Weighted clusters for the spin-1/2 XXZ model on the doubled diamond lattice, J = (1, 0.2), Δ = 2

Spins 1/2 sit on the infinite doubled diamond lattice (two copies, or layers, joined site by site). Its 3D cell has four sites (A1 to A4), and A4(1,0,0) is A4 shifted by (1,0,0) cells. Each cell's ten bonds form two symmetry classes:
class 1, J₁ = 1: A1–A4, A1–A4(1,0,0), A1–A4(0,1,0), A1–A4(0,0,−1), A2–A3, A2–A3(1,0,0), A2–A3(0,1,0), A2–A3(0,0,−1) (in a layer, making separate nets)
class 2, J₂ = 0.2: A1–A2, A3–A4 (rungs, making dimers)
H = Σ J (SˣᵢSˣⱼ + SʸᵢSʸⱼ + Δ SᶻᵢSᶻⱼ) counts each bond once, with Δ = 2 and ħ = 1. Bound the ground-state energy per site, e.

Bounds are rounded outwards (lower ones down, upper ones up). Unless stated otherwise, gaps and percentages come from the printed numbers.

Let t₁, t₂ be the means of ⟨SˣSˣ + SʸSʸ⟩ over each class and z₁, z₂ those of ⟨SᶻSᶻ⟩ over each class. Then e = 2t₁ + 0.1 t₂ + 4z₁ + 0.2 z₂. One bond splits by its total Sᶻ, with levels −1, 0, 0.5 in class 1; −0.2, 0, 0.1 in class 2. Term by term, e ≥ −2 × 1 − (1/2) × 0.2 = −2.1000.

Any state bounds e from above. These repeat a unit along the given cell vectors, perhaps with commuting or disjoint gates on top, so that interval arithmetic can evaluate them on the infinite lattice.
optimized unit | repeated by | e ≤
four unentangled spins | (1,0,0) (0,1,0) (0,0,1) | −1.05 + 10⁻⁶
four spins with 10 commuting gates exp(−iθSᶻSᶻ), one a bond, in local axes | (1,0,0) (0,1,0) (0,0,1) | −1.1252
two 12-site clusters | (1,0,2) (1,−1,−1) (0,2,0) | −1.0950
two 12-site clusters joined by two 4-site, four 3-site and two 2-site gates | (2,−1,0) (1,0,2) (1,−2,0) | −1.1201

For Anderson's cluster bound, spread one cell's total couplings, 8 for t₁, 0.4 for t₂, 16 for z₁ and 0.8 for z₂, over the matching terms in a cluster, to make an operator W. Averaged over its symmetry copies, ⟨W⟩ = 4e in the ground state, so e ≥ λ/4 for its lowest eigenvalue λ. The weights can be tuned, and other terms added with weights that cancel over equivalent places, since neither changes that average. These are six of 31 clusters tried with tuned weights, each the best trade-off of bound and simplicity in its size range, except V, picked as a weaker contrast:
I, A1 with four of its five neighbours: A1, A2, A4(1,0,0), A4(0,1,0), A4(0,0,−1)
II, A1 with its five neighbours: A1, A2, A4, A4(1,0,0), A4(0,1,0), A4(0,0,−1)
III, a class-1 bond with seven of its eight neighbours: A1, A4, A2, A1(−1,0,0), A1(0,−1,0), A1(0,0,1), A4(1,0,0), A4(0,1,0), A4(0,0,−1)
IV, a class-1 bond with its eight neighbours: A1, A4, A2, A3, A1(−1,0,0), A1(0,−1,0), A1(0,0,1), A4(1,0,0), A4(0,1,0), A4(0,0,−1)
V, a class-2 bond with its eight neighbours: A1, A2, A3, A4, A3(1,0,0), A3(0,1,0), A3(0,0,−1), A4(1,0,0), A4(0,1,0), A4(0,0,−1)
VI, A1 with its five neighbours and seven further sites: A1, A4, A2, A3, A4(1,0,0), A4(0,1,0), A4(0,0,−1), A3(1,0,0), A3(0,1,0), A3(0,0,−1), A1(−1,0,0), A1(0,−1,0), A1(0,0,1)

The table has certified lower bounds on e, with the number of free weights in brackets. The gap is from a row's best bound to the best trial state's energy, relative to that energy's magnitude, 1.1252.
cluster | sites | bonds by class | equal weights | tuned weights | added pair terms | added four-site terms | gap | seconds
I | 5 | 3+1 | −1.2547 | none free | none free | none free | 12% | <0.1
II | 6 | 4+1 | −1.1945 | none free | none free | none free | 6.2% | 0.2
III | 9 | 7+1 | −1.1911 | −1.1531 (4) | −1.1409 (12) | −1.1396 (100) | 1.3% | 2
IV | 10 | 8+2 | −1.2611 | −1.1496 (4) | −1.1394 (8) | −1.1387 (36) | 1.2% | 3
V | 10 | 8+5 | −1.1964 | −1.1649 (2) | none free | −1.1649 (3) | 3.5% | 1
VI | 13 | 11+5 | −1.1920 | −1.1426 (12) | −1.1369 (36) | not run | 1.0% | 4
On VI, tuned weights close 74% of the gap from −1.1920 and added pair terms 8.5%. The 9 sites of III beat the 10 of V by 0.0253.

Number the sites of IV from 1 to 10. Each row's terms share its weight evenly.
for | terms | equal weight | mean in a ground state of that W | tuned weight
t₁ | 1–2 | 1 | −0.069 | 0.5
t₁ | 1–8, 1–9, 1–10, 2–5, 2–6, 2–7 | 6 | −0.148 | 7.4
t₁ | 3–4 | 1 | −0.473 | 0.1
t₂ | 1–3, 2–4 | 0.4 | −0.014 | 0.4
z₁ | 1–2 | 2 | −0.187 | 12.1
z₁ | 1–8, 1–9, 1–10, 2–5, 2–6, 2–7 | 12 | −0.223 | 4.2
z₁ | 3–4 | 2 | −0.250 | −0.3
z₂ | 1–3, 2–4 | 0.8 | −0.071 | 0.8
Equal weights let t₁ be −0.473 on 3–4 but −0.069 on the equivalent 1–2. Tuning gives these two terms the weights 0.10 and 0.50, and both means become −0.109 in a mixture of the tuned W's lowest states. For total Sᶻ = 0, 1, 2, 3, 4, W's lowest levels are −4.6004, −4.5772, −4.4287, −4.1889, −3.5064, and no other sector goes below the least of them. With these rounded weights, interval Cholesky factorization proves W ≥ −4.6005, so e ≥ −1.1502. The table's −1.1496 comes from a separate certificate, with the weights tuned to seven decimals.

That optimum still tells apart operators that the lattice makes equivalent. Added terms equalize the sets (a), (b) and (c) in turn, each the best of up to four tried, using three of the four further free weights.
set | added terms | mean just before its turn | weight
(a) | Sᶻ₁Sᶻ₄, Sᶻ₂Sᶻ₃ | 0.199 | −3.85
(a) | Sᶻ₃Sᶻ₈, Sᶻ₃Sᶻ₉, Sᶻ₃Sᶻ₁₀, Sᶻ₄Sᶻ₅, Sᶻ₄Sᶻ₆, Sᶻ₄Sᶻ₇ | 0.218 | 3.85
(b) | Sᶻ₁Sᶻ₇, Sᶻ₂Sᶻ₈, Sᶻ₂Sᶻ₉, Sᶻ₁Sᶻ₅, Sᶻ₁Sᶻ₆, Sᶻ₂Sᶻ₁₀ | 0.212 | −5.87
(b) | Sᶻ₅Sᶻ₆, Sᶻ₅Sᶻ₇, Sᶻ₆Sᶻ₇, Sᶻ₈Sᶻ₉, Sᶻ₈Sᶻ₁₀, Sᶻ₉Sᶻ₁₀ | 0.215 | 5.87
(c) | SˣSˣ + SʸSʸ on 1–5, 1–6, 1–7, 2–8, 2–9, 2–10 | 0.034 | −1.89
(c) | SˣSˣ + SʸSʸ on 5–6, 5–7, 6–7, 8–9, 8–10, 9–10 | 0.037 | 1.89
The eight earlier weights are now 1.78, 6.21, 0.01, 0.4, 5.04, 11.21, −0.25, 0.8. With this rounding, W ≥ −4.5583, so e ≥ −1.1396, a gain of 0.0106. With unrounded weights, the three steps bring 73%, 16% and 11% of the gain. The table's −1.1394 comes from a separate certificate, with all eight free weights tuned to seven decimals.

The best lower bound is the table's entry for VI with added pair terms, whose certificate isn't printed. So −1.1369 ≤ e ≤ −1.1252, which is 0.0752 to 0.0869 below the unentangled state's −1.05. Quantum Monte Carlo on 864 sites at temperature 1/40 gives an uncertified −1.1275 ± 0.0001, 80% of the way from the lower bound to the upper.
uncertified mean | optimum of cluster VI | best trial state | difference × coefficient in e
t₁ | −0.0966 | −0.0714 | 0.0504
t₂ | −0.0140 | −0.0114 | 0.0003
z₁ | −0.2251 | −0.2339 | −0.0352
z₂ | −0.2089 | −0.2289 | −0.0040
The last column adds up to 0.0115, which differs from cluster VI's gap of 0.0117 owing to rounding.

Retuning cluster IV, without added terms, at other values of Δ gives these bounds, beside its uncertified means:
Δ | e ≥ | t₁ | t₂ | z₁ | z₂
0.5 | −0.6673 | −0.29 | −0.21 | −0.07 | −0.002
1 | −0.7618 | −0.25 | −0.13 | −0.12 | −0.07
1.5 | −0.9300 | −0.16 | −0.05 | −0.19 | −0.16
2.5 | −1.3888 | −0.08 | −0.02 | −0.23 | −0.22
3 | −1.6366 | −0.07 | −0.01 | −0.24 | −0.23
4 | −2.1443 | −0.05 | −0.01 | −0.24 | −0.24
Used as a trial state at another Δ, the original ground state has energy e + (2z₁ + 0.1 z₂)(Δ − 2), which can't be below that row's bound. Since e ≤ −1.1252, Δ = 4 gives 2z₁ + 0.1 z₂ ≥ (−2.1443 + 1.1252)/2 ≥ −0.510 and Δ = 1.5 gives 2z₁ + 0.1 z₂ ≤ (−0.9300 + 1.1252)/(−0.5) ≤ −0.390.